Cutting a seven-site cluster with 13 bonds into fragments: lower bounds in the extended Hubbard model

The seven sites have one orbital each, and the 13 bonds are 1–2–3–4, 1–3, 1–4, 1–5, 1–6, 1–7, 2–4, 2–5, 2–7, 3–5 and 3–6. The Hamiltonian is H = −t Σ hᵢⱼ + U Σ nᵢ↑nᵢ↓ + V Σ (nᵢ − 1)(nⱼ − 1), where hᵢⱼ = Σσ (c†ᵢσ cⱼσ + h.c.) hops along a bond. Here t = 1, U = 4 and V = 1.5 on the bonds, so energies are in units of t.

We bound E₀, the lowest energy of this finite lattice model with eight electrons, using interacting pieces of at most four sites.

Bounds are rounded outwards (lower ones down, upper ones up, after a tiny safety margin that can shift even round values). Gaps and percentages come from the printed numbers.

From above, the best determinant found gives −3.268 and a Lanczos vector of spin 0 over 1225 determinants gives E₀ ≤ −3.696, with a hopping energy of −9.40. For a lower bound, put xᵢ = nᵢ − 1 and qᵢ = xᵢ²/2. Since Σxᵢ = 1, the on-site terms equal 4Σqᵢ + 2, and any multiple μ(Σxᵢ − 1) can be subtracted. If H is cut into pieces, E₀ is at least the sum of their lowest eigenvalues, each taken over all electron numbers N and spins S (Anderson's bound).

Start with the triangles. Each term is shared equally among those of the nine pieces that contain it. Here μ = 3, which leaves a constant of 5. Like pieces share a row.

piece | how many | N, S | energy ≥
−(1/4)(h₁₂ + h₁₃) − (1/3)h₂₃ + (4/7)q₁ + (2/3)(q₂ + q₃) − (3/7)x₁ − (1/2)(x₂ + x₃) + (3/8)(x₁x₂ + x₁x₃) + (1/2)x₂x₃ | 1 | 3, 1/2 | −0.758
−(1/4)h₁₂ − (1/2)(h₁₄ + h₂₄) + (4/7)q₁ + (2/3)q₂ + (4/3)q₄ − (3/7)x₁ − (1/2)x₂ − x₄ + (3/8)x₁x₂ + (3/4)(x₁x₄ + x₂x₄) | 4 | 3, 1/2 | −1.313
−(1/4)h₁₂ − (h₁₇ + h₂₇) + (4/7)q₁ + (2/3)q₂ + 4q₇ − (3/7)x₁ − (1/2)x₂ − 3x₇ + (3/8)x₁x₂ + (3/2)(x₁x₇ + x₂x₇) | 2 | 2, 0 | −3.288
−(1/3)h₂₃ − (1/2)(h₂₄ + h₃₄) + (2/3)(q₂ + q₃) + (4/3)q₄ − (1/2)(x₂ + x₃) − x₄ + (1/2)x₂x₃ + (3/4)(x₂x₄ + x₃x₄) | 2 | 3, 1/2 | −1.293

So E₀ ≥ 5 − 0.758 − 4×1.313 − 2×3.288 − 2×1.293 = −10.172. The pieces' ground states disagree: ⟨h₁₂⟩ is −0.07 in {1, 2, 4} but 0.55 in {1, 2, 3} (the symmetry-averaged trial state has 0.67), and ⟨q₁⟩ is 0.093 in {1, 2, 3} but 0.432 in {1, 3, 6} (the trial state has 0.283). Moving a little of a term to the piece where it contributes the higher energy raises the sum.

The next table tunes the shares, then adds a free-electron piece that spans the whole graph (its minimum is −Σ|one-electron levels|), and then lets overlapping pieces trade terms Sᵢ·Sⱼ, xᵢxⱼ and longer hops that cancel in the sum. Each entry has its own tuned μ.

pieces | how many | sites in each | equal | tuned | free piece | trades | gap/hopping energy | seconds
bonds | 13 | 2 | −25.11 | −22.93 | −10.83 | −10.83 | 76% | 0.5
connected triples | 25 | 3 | −12.76 | −8.20 | −6.03 | −5.83 | 23% | 2.4
triangles | 9 | 3 | −10.14 | −8.21 | −6.03 | −6.02 | 25% | 0.6
connected sets of four | 28 | 4 | −9.43 | −5.37 | −5.03 | −4.75 | 11% | 5.0
fused triangles (joined in pairs where they share a bond) | 11 | 4 | −8.14 | −5.37 | −5.03 | −4.83 | 12% | 1.5

For the connected sets of four, the three steps remove 71%, 6% and 5% of the equal shares' gap.

Here is a whole certificate on the fused triangles, with the shares from the column “free piece” rounded. Here μ = 1.79, which leaves a constant of 3.79. Two pieces are left with no terms. Copies are images under the symmetries of H. A piece's slack is its mean in the symmetry-averaged trial state less its bound.

piece | copies | N, S | energy ≥ | slack
−0.22(h₁₂ + h₁₃) − 0.42h₁₄ − 0.31h₂₃ − 0.61(h₂₄ + h₃₄) + 0.06q₁ + 0.43(q₂ + q₃) + 2.29q₄ − 0.25x₁ − 0.34(x₂ + x₃) − 1.44x₄ + 0.14(x₁x₂ + x₁x₃) + 0.46x₁x₄ + 0.31x₂x₃ + 0.47(x₂x₄ + x₃x₄) | 2 | 4, 1 | −1.595 | 0.180
0.01x₆ | 2 | 0, 0 | −0.011 | 0.016
−0.18h₁₂ − 0.06h₁₄ − 0.3h₁₇ − 0.08h₂₄ − 0.34h₂₇ + 0.97q₁ + 1.07q₂ + 0.52q₄ + 2q₇ − 0.37x₁ − 0.4x₂ − 0.08x₄ − 0.9x₇ + 0.61x₁x₂ + 0.52x₁x₄ + 0.75(x₁x₇ + x₂x₇) + 0.51x₂x₄ | 4 | 4, 0 | −0.632 | 0.161
−0.1h₂₃ − 0.13(h₂₄ + h₂₅ + h₃₄ + h₃₅) + q₂ + q₃ + 0.67(q₄ + q₅) − 0.2(x₂ + x₃) − 0.19(x₄ + x₅) + 0.88x₂x₃ + 0.52(x₂x₄ + x₂x₅ + x₃x₄ + x₃x₅) | 1 | 4, 0 | −0.349 | 0.201
−0.2(h₁₂ + h₁₃) − 0.46(h₁₄ + h₁₅) − 0.4(h₁₆ + h₁₇) − 0.28h₂₃ − 0.18(h₂₄ + h₂₅ + h₃₄ + h₃₅) − 0.32(h₂₇ + h₃₆) + 0.19x₁ − 0.11(x₂ + x₃) | 1 | free | −2.811 | 0.176

So E₀ ≥ 3.79 − 2×1.595 − 2×0.011 − 4×0.632 − 0.349 − 2.811 = −5.110. The slacks of all copies add up to 1.413, which is this certificate's gap up to rounding, and 46% of that lies in the piece on {1, 2, 4, 7} and its images. The best entry in the table of all the cuts gives −4.75 ≤ E₀ ≤ −3.696.